Four particles with anharmonic springs: the lowest level of each permutation symmetry

Four particles of equal mass move in the three-dimensional continuum at zero total momentum, with H = Σpᵢ²/2m + Σv(rᵢⱼ) over 6 pairs and v(r) = r² + r⁴. Units are ħ = m = 1. Functions of their positions are sorted by Young diagrams, from the symmetric [4] to the antisymmetric [1,1,1,1]. Bound the bottom E of the spectrum for each diagram. Which orderings follow?

Bounds and ranges are rounded outwards (lower ends down, upper ends up). Gaps come from the printed numbers.

Pairs. At zero total momentum H is the sum over pairs of ap² + v with a = 2/4 (Hall–Post), so an even pair is above that operator's lowest even level, and an odd pair above its lowest odd one. These are at least 3.057 and 5.475. On average, even pairs outnumber odd ones by the diagram's content, Σ(column − row).
Stars. H is also half the sum, over each choice of a central particle, of the others moving independently around it in ap² + v with a = 1/3 (Lévy-Leblond). They must fill its levels as if each column of the diagram were one kind of fermion. Let Fₙ be the sum of the lowest n states; labels such as 1p count the levels within a partial wave. A column of length n then contributes [(4 − n)Fₙ + nFₙ₋₁]/2. The lowest states are at or above 2.401 (1s) and 4.282 (1p ×3).
diagram | content | even, odd pairs | pairs: E ≥
[4] | 6 | 6, 0 | 18.34
[3,1] | 2 | 4, 2 | 23.17
[2,2] | 0 | 3, 3 | 25.59
[2,1,1] | −2 | 2, 4 | 28.01
[1,1,1,1] | −6 | 0, 6 | 32.85
Stars beat pairs for none of these; for [1,1,1,1] they give 2 F₃ ≥ 21.93.

Upper bounds come from one determinant for each column, a product that has exactly that symmetry because the columns fill nested sets of oscillator orbitals, the lowest being exp(−r²/2s), filled in the order x, y, z, xx, xy, xz, yy, …. With Q quanta, their internal kinetic energy is (Q + 4.5)/2s, and their potential energy is a sum of Talmi integrals Iₖ, the means of v in the densities r²ᵏ exp(−r²/2s). As v is convex in r², any tangent α + λr² lies below it, and that solvable problem bounds E from the same side (envelope theory). The gap to the best lower bound is relative to the trial state's kinetic energy.
diagram | Q | ⟨V⟩ | s | E ≤ | envelope: E ≥ | gap
[4] | 0 | 6I₀ | 0.203 | 18.45 | 16.77 | 0.99%
[3,1] | 1 | 4I₀ + 2I₁ | 0.195 | 23.34 | 21.24 | 1.2%
[2,2] | 2 | (11/4)I₀ + (5/2)I₁ + (3/4)I₂ | 0.188 | 28.40 | 25.90 | 14%
[2,1,1] | 2 | 2I₀ + 4I₁ | 0.19 | 28.19 | 25.90 | 1.1%
[1,1,1,1] | 3 | 6I₁ | 0.186 | 33.01 | 30.74 | 0.79%

What follows. The bounds order 9 of the 10 pairs of diagrams, through chains of these steps: [4] is below [3,1]; [3,1] is below [2,2] and [2,1,1]; [2,2] and [2,1,1] are below [1,1,1,1]. The step from [4] to [3,1] costs between 4.72 and 5.00.